Is the CCSD density matrix that of any state? Phosphinine (C₅H₅P) with C3–H3 at 1.6 Å, (8e, 8o)

The model geometry is planar C2v, with these bond lengths in Å: C1–C2, C1–C5 1.39; C2–C3, C4–C5 1.38; C3–P, C4–P 1.73; C1–H1 1.08; C2–H2, C5–H5 1.08; C3–H3, C4–H4 1.08. Angles: C5–C1–C2 122°, C3–C2–C1 123°, H2–C2–C1 118°, H3–C3–C2 118°. From there C3–H3 is set to 1.6 Å, the pieces moving rigidly. H is the Coulomb Hamiltonian of 8 electrons in the 8 natural orbitals of a ¹A′ CASSCF/6-31G solution, with 21 inner orbitals (20 a′, 1 a″) kept full. This finite model is defined by its integrals in double precision, and its lower bounds say nothing about the continuum.

Orbitals (Cs labels; main atomic weights):
1 (a″): π(C–C, C–P); C1 2p 21%, C5 2p 20%, C2 2p 18%
2 (a′): σ(C3–H3); H3 1s 48%, C3 2p 41%
3 (a″): π(C2–C3, C4–C5); C4 2p 28%, C2 2p 27%, C3 2p 23%
4 (a″): π(C–P, C–C); P 3p 41%, C1 2p 28%, C3 2p 13%
5 (a″): π*(C–P, C–C); P 3p 38%, C1 2p 28%, C3 2p 15%
6 (a″): π*(C2–C3, C4–C5); C2 2p 28%, C4 2p 26%, C5 2p 23%
7 (a′): σ*(C3–H3); H3 1s 51%, C3 2p 35%
8 (a″): π*(C–C, C–P); C1 2p 22%, C5 2p 22%, C2 2p 20%

The determinant Φ with occupations |22220000⟩ lies at −532.7610 hartree. E is H's lowest singlet eigenvalue, in millihartree (mEh) from there, and −E will be called the correlation energy. Which positivity conditions do the CCSD moments break, and does that take the CCSD energy below E?

Energy bounds are rounded outwards (lower ones down, upper ones up), and the Hartree–Fock, MP2, CCSD and CCSD(T) energies towards E. The bounds' gaps, and the percentages that follow, come from the printed numbers.

⟨H⟩ is linear in the one- and two-electron density matrices (the moments), so its minimum under conditions that every state obeys is a lower bound, here certified in interval arithmetic. The minimizing moments are called the optimum. With annihilators a, occupations n = a†a and their total N, ⟨B†B⟩ ≥ 0 for any linear combination B of monomials aa (D), a†a† (Q) or a†a (G). For aaa (T1) or a†aa (T2), the three-electron terms cancel in ⟨B†B + BB†⟩ ≥ 0. The moments are spin-invariant, and obey the sum rules ⟨X(N − 8)⟩ = ⟨XS_z⟩ = 0 for X = 1 or a†a.

Full CI (924 ¹A′ functions) gives a state Ψ with the leading weights |22220000⟩ 0.828, |20220020⟩ 0.033, |22111100⟩ 0.033, |22202000⟩ 0.030, |22020200⟩ 0.020, |12120101⟩ 0.015. Ψ proves E ≤ −117.393 and is numerically exact, so a lower bound's gap to that is its own slack. MP2, CCSD (iterated from the CISD amplitudes) and CCSD(T) are floating-point values for the same H, on the restricted Hartree–Fock solution that Φ relaxes to. Its HOMO–LUMO gap is 0.42 hartree. In mEh from Φ, it lies at −0.048, MP2 at −68.647, CCSD at −116.501 and CCSD(T) at −117.491.

The CCSD moments are symmetrized matrix elements between its left (Λ) and right states. They obey the sum rules and give its energy, but since the two states differ, squares need not be positive. Like the optima, they are uncertified. In this selection, n with no arrow counts both spins, and S is an orbital's spin.
rounded mean of | Ψ | CCSD | DQG+T1+T2 | DQG
n₁ | 1.952 | 1.952 | 1.951 | 1.941
n₂ | 1.915 | 1.916 | 1.915 | 1.909
n₃ | 1.890 | 1.890 | 1.887 | 1.878
n₄ | 1.875 | 1.874 | 1.873 | 1.863
n₅ | 0.129 | 0.129 | 0.131 | 0.141
n₆ | 0.109 | 0.109 | 0.112 | 0.120
n₇ | 0.084 | 0.084 | 0.085 | 0.091
n₈ | 0.045 | 0.046 | 0.046 | 0.057
a†₇↑a†₇↓a₂↓a₂↑ | −0.192 | −0.192 | −0.192 | −0.197
a†₅↑a†₅↓a₄↓a₄↑ | −0.174 | −0.179 | −0.174 | −0.176
a†₆↑a†₆↓a₃↓a₃↑ | −0.145 | −0.150 | −0.145 | −0.145
S₄·S₆ | −0.025 | −0.025 | −0.025 | −0.031
S₁·S₃ | −0.012 | −0.012 | −0.012 | −0.010

An eigenvalue is the least value of a condition's mean square over B with coefficients of norm 1. For the CCSD moments:
condition | eigenvalue | its operator B
D | −0.0010 | 0.67 a₆↓a₅↑ − 0.67 a₆↑a₅↓ − 0.22 a₆↓a₆↑ + 0.13 a₅↓a₅↑ + 0.10 a₄↓a₃↑ + …
Q | −0.0011 | 0.69 a†₃↑a†₄↓ − 0.69 a†₃↓a†₄↑ + 0.10 a†₅↑a†₆↓ − 0.10 a†₅↓a†₆↑ + …
G | −0.0010 | 0.48 a†₄↑a₅↑ + 0.48 a†₄↓a₅↓ + 0.43 a†₃↑a₆↑ + 0.43 a†₃↓a₆↓ − 0.26 a†₂↑a₇↑ + …
T1 | −0.00007 | 0.43 a₈↑a₄↑a₃↓ + 0.36 a₈↑a₃↓a₃↑ − 0.34 a₈↑a₄↓a₄↑ − 0.27 a₈↓a₄↑a₃↑ + 0.26 a₅↑a₄↓a₄↑ + …
T2 | −0.0012 | 0.43 n₅↑a₄↑ + 0.40 n₅↓a₄↑ + 0.30 a†₆↓a₅↓a₃↑ − 0.26 a†₄↓a₅↓a₅↑ + 0.26 n₆↑a₄↑ + …

CCSD violates D, for example on orbitals 3 [π(C2–C3, C4–C5)], 4 [π(C–P, C–C)], 5 [π*(C–P, C–C)] and 6 [π*(C2–C3, C4–C5)]. Take B₁ = a₄↓a₃↑, B₂ = a₄↑a₃↓ and B₃ = a₆↓a₅↑.
rounded mean of | Ψ | CCSD
B₁†B₁ = n₃↑n₄↓ | 0.8969 | 0.8941
B₂†B₂ = n₃↓n₄↑ | 0.8969 | 0.8941
B₃†B₃ = n₅↑n₆↓ | 0.0145 | 0.0123
B₁†B₂ = a†₃↑a†₄↓a₄↑a₃↓ | −0.0052 | −0.0063
B₁†B₃ = a†₃↑a†₄↓a₆↓a₅↑ | −0.1023 | −0.1028
B₂†B₃ = a†₃↓a†₄↑a₆↓a₅↑ | 0.0248 | 0.0294
For B = 3B₁ − B₂ + 25B₃, the last column gives ⟨B†B⟩ = 9×0.8941 + 0.8941 + 625×0.0123 + 6×0.0063 − 150×0.1028 − 50×0.0294 = −0.2237, against 1.4777 in Ψ.

CCSD violates Q, for example on orbitals 1 [π(C–C, C–P)], 4 [π(C–P, C–C)] and 5 [π*(C–P, C–C)]. Take B₁ = a†₅↑a†₅↓, B₂ = a†₄↑a†₄↓ and B₃ = a†₁↑a†₁↓.
rounded mean of | Ψ | CCSD
B₁†B₁ = (1−n₅↑)(1−n₅↓) = 1 − n₅↑ − n₅↓ + n₅↑n₅↓ | 0.90855 | 0.90746
B₂†B₂ = (1−n₄↑)(1−n₄↓) = 1 − n₄↑ − n₄↓ + n₄↑n₄↓ | 0.03577 | 0.03563
B₃†B₃ = (1−n₁↑)(1−n₁↓) = 1 − n₁↑ − n₁↓ + n₁↑n₁↓ | 0.00699 | 0.00615
B₁†B₂ = a₅↓a₅↑a†₄↑a†₄↓ = a†₄↑a†₄↓a₅↓a₅↑ | −0.17425 | −0.17863
B₁†B₃ = a₅↓a₅↑a†₁↑a†₁↓ = a†₁↑a†₁↓a₅↓a₅↑ | −0.03698 | −0.03294
B₂†B₃ = a₄↓a₄↑a†₁↑a†₁↓ = a†₁↑a†₁↓a₄↓a₄↑ | 0.00937 | 0.00904
For B = B₁ + 5B₂ − 2B₃, the last column gives ⟨B†B⟩ = 0.90746 + 25×0.03563 + 4×0.00615 − 10×0.17863 + 4×0.03294 − 20×0.00904 = −0.01253, against 0.04878 in Ψ.

CCSD violates G, for example on orbitals 3 [π(C2–C3, C4–C5)], 4 [π(C–P, C–C)], 5 [π*(C–P, C–C)] and 6 [π*(C2–C3, C4–C5)]. Take B₁ = a†₆↑a₄↓, B₂ = a†₅↑a₃↓ and B₃ = a†₄↑a₆↓.
rounded mean of | Ψ | CCSD
B₁†B₁ = n₄↓(1−n₆↑) = n₄↓ − n₄↓n₆↑ | 0.88731 | 0.88402
B₂†B₂ = n₃↓(1−n₅↑) = n₃↓ − n₃↓n₅↑ | 0.88613 | 0.88297
B₃†B₃ = (1−n₄↑)n₆↓ = n₆↓ − n₄↑n₆↓ | 0.00446 | 0.00181
B₁†B₂ = a†₄↓a₆↑a†₅↑a₃↓ = −a†₄↓a†₅↑a₆↑a₃↓ | 0.00179 | 0.00206
B₁†B₃ = a†₄↓a₆↑a†₄↑a₆↓ = −a†₄↑a†₄↓a₆↓a₆↑ | 0.02622 | 0.02786
B₂†B₃ = a†₃↓a₅↑a†₄↑a₆↓ = a†₃↓a†₄↑a₆↓a₅↑ | 0.02481 | 0.02944
For B = B₁ + B₂ − 29B₃, the last column gives ⟨B†B⟩ = 0.88402 + 0.88297 + 841×0.00181 + 2×0.00206 − 58×0.02786 − 58×0.02944 = −0.03008, against 2.56814 in Ψ.

The lower bounds L are:
conditions | L | gap over −E | seconds
DQ | −1123.526 | 857% | 0.4
DQG | −134.460 | 15% | 0.6
DQG+T1 | −122.580 | 4.4% | 1.5
DQG+T1+T2 | −118.309 | 0.78% | 8.6
Each comes with an identity ⟨H⟩ − L = a sum of squares, which holds for any moments that obey the sum rules. Split by condition, the certificates found give, in mEh:
certificate | moments | D | Q | G | T1 | T2 | rounding | ⟨H⟩ − L
DQ | Ψ | 497.367 | 508.764 | – | – | – | 0.002 | 1006.133
DQ | CCSD | 498.030 | 508.995 | – | – | – | 0.000 | 1007.025
DQG | Ψ | 2.704 | 2.116 | 12.246 | – | – | 0.001 | 17.067
DQG | CCSD | 2.383 | 1.888 | 13.688 | – | – | 0.000 | 17.959
DQG+T1 | Ψ | 0.324 | 0.098 | 2.219 | 2.546 | – | 0.000 | 5.187
DQG+T1 | CCSD | 0.157 | 0.032 | 2.883 | 3.007 | – | 0.000 | 6.079
DQG+T1+T2 | Ψ | 0.047 | 0.046 | 0.266 | 0.014 | 0.541 | 0.002 | 0.916
DQG+T1+T2 | CCSD | −0.049 | −0.048 | 0.505 | 0.011 | 1.388 | 0.001 | 1.808

CCSD is at least 0.892 mEh above E (about 0.76% of −E), although no state has its moments. CCSD(T) lies within the last pair of printed bounds, which do not say on which side of E it is. MP2 is at least 48.746 mEh above E (about 42% of −E).